Casimir bounds for spins 2 on a tetrakis hexahedron

All 14 sites have spin s = 2. H = Σ J Sᵢ·Sⱼ over 36 bonds:
J = 4 on 1–2, 1–7, 2–4, 2–12, 2–13, 3–4, 3–10, 4–5, 4–6, 5–10, 6–7, 6–9, 7–13, 7–14, 8–9, 8–14, 9–10, 9–11, 10–12, 11–14, 12–14
J = 1 on 1–4, 1–6, 2–3, 2–7, 3–12, 4–10, 5–6, 5–9, 6–8, 7–8, 9–14, 10–11, 11–12, 12–13, 13–14
Bound E₀, the lowest of its 6.1×10⁹ energies, by splitting H into solvable pieces.

Bounds are rounded outwards (lower ones down, upper ones up). Gaps, the slack and its shares come from the printed numbers.

If H is a sum of pieces, E₀ is at least the sum of their lowest eigenvalues. S(A) sums the spins on the sites A, so S(A)² = Σ s(s+1) + 2Σ Sᵢ·Sⱼ. Two such spins of sizes a and b, coupled to c (written a ⊗ b → c), have S(A)·S(B) = [c(c+1) − a(a+1) − b(b+1)]/2. Images are under the 6 symmetries generated by (1 3)(2 4)(5 13)(6 12)(7 10)(8 11)(9 14) and (1 5 8)(2 10 14)(3 11 13)(4 9 7).

Minimizing each bond, E₀ ≥ −21×4×2×(2 + 1) − 15×2×(2 + 1) = −594. That would need S₂·S(1,3,4,7,12,13) = −6×6 = −36, below its minimum −26.

A star is a site with some of its neighbours. A linear program shares the couplings among stars:
  0.5 S₆·S(1,4,5,7,8,9) ≥ −0.5×2×(12 + 1) = −13; likewise S₁₂·S(2,3,10,11,13,14)
  S₂·S(1,3,12,13) ≥ −2×(8 + 1) = −18 [6 images]
  2 S₂·S(1,4,12,13) ≥ −2×2×(8 + 1) = −36 [6 images]
  0.5 S₂·S(1,7,12,13) ≥ −0.5×2×(8 + 1) = −9 [6 images]
  0.5 S₁·S(2,6,7) ≥ −0.5×2×(6 + 1) = −7 [6 images]
Pairs in several pieces get their full J: 2 + 1 + 2×0.5 = 4 on 1–2, 1–7, 2–12; 2×0.5 = 1 on 1–6, 2–7; 2×2 = 4 on 2–4 (and pairs equivalent by symmetry). So E₀ ≥ −2×13 − 6×18 − 6×36 − 6×9 − 6×7 = −446. No weights do better: ⟨Sᵢ·Sⱼ⟩ = −4 on 1–2, 1–4, 2–4, 2–7; −13/3 on 1–6, 2–12; −17/3 on 1–7 (and images) obeys all such inequalities at this energy. But it makes S(1,6,7)² = 18 + 2×(−2×13/3 − 17/3) = −32/3, below its minimum 0.

Adding triangles:
  S₂·S(1,4,12,13) ≥ −2×(8 + 1) = −18 [6 images]
  1.5 S₂·S(1,12,13) ≥ −1.5×2×(6 + 1) = −21 [6 images]
  0.5 S₆·S(4,7,9) ≥ −0.5×2×(6 + 1) = −7; likewise S₁₂·S(2,10,14)
  0.5 S(1,2,4)² ≥ 0; likewise S(2,3,4)², S(5,9,10)², S(7,8,14)², S(7,13,14)² and S(9,10,11)²
  0.25 S(1,2,7)² ≥ 0; likewise S(2,7,13)², S(3,4,10)², S(4,5,10)², S(8,9,14)² and S(9,11,14)²
  0.5 S(1,6,7)² ≥ 0; likewise S(2,12,13)², S(3,10,12)², S(4,5,6)², S(6,8,9)² and S(11,12,14)²
Pairs in several pieces get their full J: 1.5 + 2×1 + 0.5 = 4 on 1–2, 1–7, 2–12; 4×1 = 4 on 2–4; 2×0.5 = 1 on 2–7 (and pairs equivalent by symmetry). Subtract the squares' s(s+1) terms, 22.5×6 = 135. So E₀ ≥ −6×18 − 6×21 − 2×7 − 135 = −383. Bicliques such as S(2,6)·S(1,4,7) gain nothing.

Any state's mean energy bounds E₀ from above. A collinear state with 2, 4, 7, 9, 10, 14 down frustrates 1–6, 2–4, 2–7, 3–12, 4–10, 5–6, 6–8, 7–14, 9–10, 9–14, 11–12, 12–13 and gives −18×16 − 6×4 + 9×4 + 3×16 = −228. In a coupled state Sᵢ acts as gᵢS(A) (projection theorem), with g = 1 at first. Joining A to B adds the energy K times the product S(A)·S(B), where K = Σ J gᵢgⱼ over the bonds between them:
  Align S(1,13) to 4: g = 1/2.
  Align S(2,9) to 4: g = 1/2.
  Align S(3,5) to 4: g = 1/2.
  Align S(8,11,12) to 6: g = 1/3, inner bonds 1×4 = 4.
  S(3,5) with S₁₀, 4 ⊗ 2 → 2: product (6 − 20 − 6)/2 = −10, K = 2×4×(1/2) = 4, energy −40; g scales by (20 − 10)/6 = 5/3 and −2/3.
  S(3,5,10) with S₆, 2 ⊗ 2 → 4: product (20 − 6 − 6)/2 = 4, K = 1×(5/6) = 5/6, energy 10/3; g scales by 1/2 and 1/2.
  S(3,5,6,10) with S₄, 4 ⊗ 2 → 2: product (6 − 20 − 6)/2 = −10, K = 2×4×(5/12) + 4×(1/2) + 1×(−1/3) = 5, energy −50; g scales by (20 − 10)/6 = 5/3 and −2/3.
  S(1,13) with S(3,4,5,6,10), 4 ⊗ 2 → 6: product (42 − 20 − 6)/2 = 8, K = 1×(−2/3)×(1/2) + 1×(1/2)×(5/6) = 1/12, energy 2/3; g scales by (20 + 8)/42 = 2/3 and 1/3.
  S(8,11,12) with S₁₄, 6 ⊗ 2 → 4: product (20 − 42 − 6)/2 = −14, K = 3×4×(1/3) = 4, energy −56; g scales by (42 − 14)/20 = 7/5 and −2/5.
  S(1,3,4,5,6,10,13) with S₇, 6 ⊗ 2 → 4: product (20 − 42 − 6)/2 = −14, K = 2×4×(1/3) + 4×(5/18) = 34/9, energy −476/9; g scales by (42 − 14)/20 = 7/5 and −2/5.
  S(1,3…7,10,13) with S(8,11,12,14), 4 ⊗ 4 → 8: product (72 − 20 − 20)/2 = 16, K = 1×(35/108)×(7/15) + 1×(7/18)×(7/15) + 2×1×(−2/5)×(7/15) + 4×(−2/5)×(−2/5) + 1×(−7/27)×(7/15) + 4×(−7/27)×(7/15) + 1×(7/15)×(7/15) = 191/900, energy 764/225; g scales by 1/2 and 1/2.
  S(1,3…8,10…14) with S(2,9), 8 ⊗ 4 → 4: product (20 − 72 − 20)/2 = −36, K = 5×4×(7/30)×(1/2) + 2×1×(35/216)×(1/2) + 4×(−7/45)×(1/2) + 4×(7/36)×(1/2) + 2×1×(−1/5)×(1/2) + 4×(−7/54)×(1/2) = 761/360, energy −76.1.
So E₀ ≤ 4 − 40 + 10/3 − 50 + 2/3 − 56 − 476/9 + 764/225 − 76.1 < −263.59, with S = 4.

method | certified E₀ | relative gap to −282.92
36 bonds | ≥ −594.00 | 110%
+ 522 stars | ≥ −446.00 | 58%
+ 24 triangles | ≥ −383.00 | 35%
+ 54 bicliques | ≥ −383.00 | 35%
+ mixtures of S(A)², S(B)², S(A)·S(B) on pairs, ≤ 6 connected sites, stars or bicliques (0.3 s) | ≥ −305.68 | 8.0%
SDP, ⟨O†O⟩ ≥ 0 for O linear in the spins (19 moments, <0.1 s) | ≥ −353.89 | 25%
SDP, O quadratic (752 moments, 0.8 s) | ≥ −289.04 | 2.2%
collinear | ≤ −228.00 | 19%
coupled | ≤ −263.59 | 6.8%
matrix-product state (80 multiplets kept, S = 4, 6 s) | ≤ −282.92 | 0

Uncertified ⟨Sᵢ·Sⱼ⟩, averaged over images, in the matrix-product state (coupled state in brackets): −4.51 (−4.48) on 1–2, −1.65 (−2.73) on 1–4, 2.53 (3.25) on 1–6, −4.42 (−4.48) on 1–7, 0.84 (2.56) on 2–4, 2.89 (3.51) on 2–7, −3.85 (−3.87) on 2–12. The last split's slack, −282.92 + 383 = 100.08, divides among its pieces by how far their means in that state (from unrounded correlations) exceed their minima:
piece | mean | minimum | share with images
S₂·S(1,4,12,13) | −11.95 | −18 | 36%
0.5 S(1,2,4)² | 3.7 | 0 | 22%
0.5 S(1,6,7)² | 3.25 | 0 | 19%
1.5 S₂·S(1,12,13) | −19.2 | −21 | 11%
0.25 S(1,2,7)² | 1.5 | 0 | 9%
0.5 S₆·S(4,7,9) | −5.8 | −7 | 2%
Rounding makes the shares total 99%.